Gap of a valence-bond solid of spin 3

An infinite chain repeats the sites A, B, of spins 3, 3. H = Σhᵢ has P(5) + 3P(6) on AB and P(3) + 3P(4) + 9P(5) + 27P(6) on BA, where P(J) projects two neighbours on total spin J. Bound the bulk gap Δ.

All bounds are rounded outwards (lower ones down, upper ones up). The percentage width comes from the printed bounds, as does the percentage after “at least”, which is rounded down.

The ground state Ω has n = 2, 4 spin-½ singlets on AB, BA, which caps J at 4, 2, and is unique by the AKLT argument. With x = Sᵢ·Sᵢ₊₁:
AB: J = 0, 1, 2, 3, 4, 5, 6 has x = −12, −11, −9, −6, −2, 3, 9, so h = −(x + 12)(x + 11)(x + 9)(x + 6)(x + 2)(4x − 45)/3742200
BA: J = 0, 1, 2, 3, 4, 5, 6 has x = −12, −11, −9, −6, −2, 3, 9, so h = −(x + 12)(x + 11)(x + 9)(32x³ − 401x² + 1068x − 13824)/3742200

Upper bounds. The single mode ΣuᵢSᵢᶻΩ is orthogonal to Ω. Sᵢᶻ raises a bond's total spin J by at most 1, so the bond costs K|uᵢ − uᵢ₊₁|², with K the product of the top J's probability, the mean squared matrix element and the first penalty. Correlations are ⟨SᵢᶻSⱼᶻ⟩ = (Sᵢ+1)(Sⱼ+1)/3 times −n/(n+2) for each bond between.
bond | J: probability | squared element | K | −n/(n+2)
AB | 0: 3/35, 1: 8/35, 2: 72/245, 3: 9/35, 4: 33/245 | 4 → 5: 10/9 | 22/147 | −1/2
BA | 0: 5/21, 1: 10/21, 2: 2/7 | 2 → 3: 2 | 4/7 | −2/3
For uᵢ = (−1)ⁱ a cell has energy 424/147 and squared norm 112/3, so Δ ≤ 53/686. Optimizing a plane wave that alters Ω's matrix-product tensors on 1, 2 sites (22, 160 parameters, 0.09 s) gives Δ ≤ 0.0673, 0.0455 at a phase per cell of 0. On 1 site, waves with Sᶻ = 0, 1, 2 give 0.0673, 0.0673, 0.205.

On three sites the penalized spins of the two bonds overlap by 6j symbols. The lowest sectors of h₁ + h₂ with several states in which both bonds can be penalized:
sites | total spin | bond spins | overlaps | least nonzero level
ABA | 2 | 5 × 3,4,5 | [[√77/21,1/7,1/42]] | 1764E⁴ − 24696E³ + 91303E² − 111612E + 38313 = 0, E = 0.5691
ABA | 3 | 5,6 × 3,4,5,6 | [[√77/14,17√11/154,3/28,√143/924], [√91/42,3√13/154,√143/924,1/924]] | 0.2557
ABA | 4 | 5,6 × 3,4,5,6 | [[√455/42,13√429/462,23/84,√55/132], [√1001/66,√195/66,√55/132,1/132]] | 0.06323
ABA | 5 | 5,6 × 3,4,5,6 | [[0,2√11/11,1/2,√110/66], [√2002/66,3√10/22,√110/66,1/33]] | 0.5754
ABA | 6 | 5,6 × 3,4,5,6 | [[−√14/6,1/√22,2/3,2√33/33], [√462/33,3√6/11,2√33/33,1/11]] | 2.065
ABA | 7 | 5,6 × 4,5,6 | [[−2√11/11,1/2,√187/22], [2√17/11,√187/22,5/22]] | 121E³ − 5203E² + 57663E − 170829 = 0, E = 4.834
BAB has the same least levels as ABA.
Over all sectors, listed or not, the nonzero levels are at least 0.0632 on ABA and BAB. As H² ≥ Σ(hᵢ + hᵢ₊₁)² − Σhᵢ², and h² is at most its largest weight times h, H² ≥ γH holds with γ, set by BA, equal to 0.0632 + 0.0632 − 27, which is not positive.

Lower bounds. Let εₘ be the least nonzero level of m consecutive terms with open ends. Terms more than 1 apart commute, so their products are ≥ 0, and ‖h‖ ≤ 27. Squaring the block and adding its translates, as Knabe did, then gives Δ ≥ (mεₘ − 27)/(m − 1), which no length below makes positive. More flexibly, a semidefinite program makes Σᵢⱼhᵢhⱼ/(m − |i − j|) − γΣhᵢ/m + Y⊗1 − 1⊗Y ≥ 0 on the block, where Y acts on the excited states of m − 1 terms, within each total spin. Over all translates Y cancels and only distant products are missing, so H² ≥ γH and Δ ≥ γ.
m | largest matrix | εₘ ≥ | its total spin and sites | unknowns in Y | γ | seconds
2 | 7 | 0.0632 | 4, ABA | 6 | fails (≈ −1.4) | 0.07
3 | 33 | 0.0560 | 1, BABA | 182 | fails (≈ −0.12) | 0.4
4 | 189 | 0.0542 | 4, ABABA | 5784 | 0.0329 | 47

What mattered at m = 4. Each version of that inequality is limited by a worst block state (uncertified), whose products at distance 0, 1, … add up to about the best γ, in units of its energy. With Y = 0 it has 18, 32, 32, 18% of its energy on successive terms (averaged over degenerate states), whereas Y forces equal shares, on average over where the block starts.
version | % of its energy in the leading parts of h | products by distance | γ
Y = 0 | AB(5): 48, BA(3): 38, BA(4): 8, AB(6): 5, the rest: 1 | 1.295, −1.785, 0.229, 0.003 | none
no products beyond distance 1 | AB(5): 46, BA(3): 33, BA(4): 11, AB(6): 9, the rest: 1 | 1.466, −1.893 | none
full | AB(5): 51, BA(3): 39, BA(4): 6, AB(6): 4, the rest: <1 | 1.2062, −1.4040, 0.2277, 0.0030 | 0.0329

So 0.0329 ≤ Δ ≤ 0.0455, a width of 28% of the upper bound. The bound from the best explicit u above is too high by at least 69%.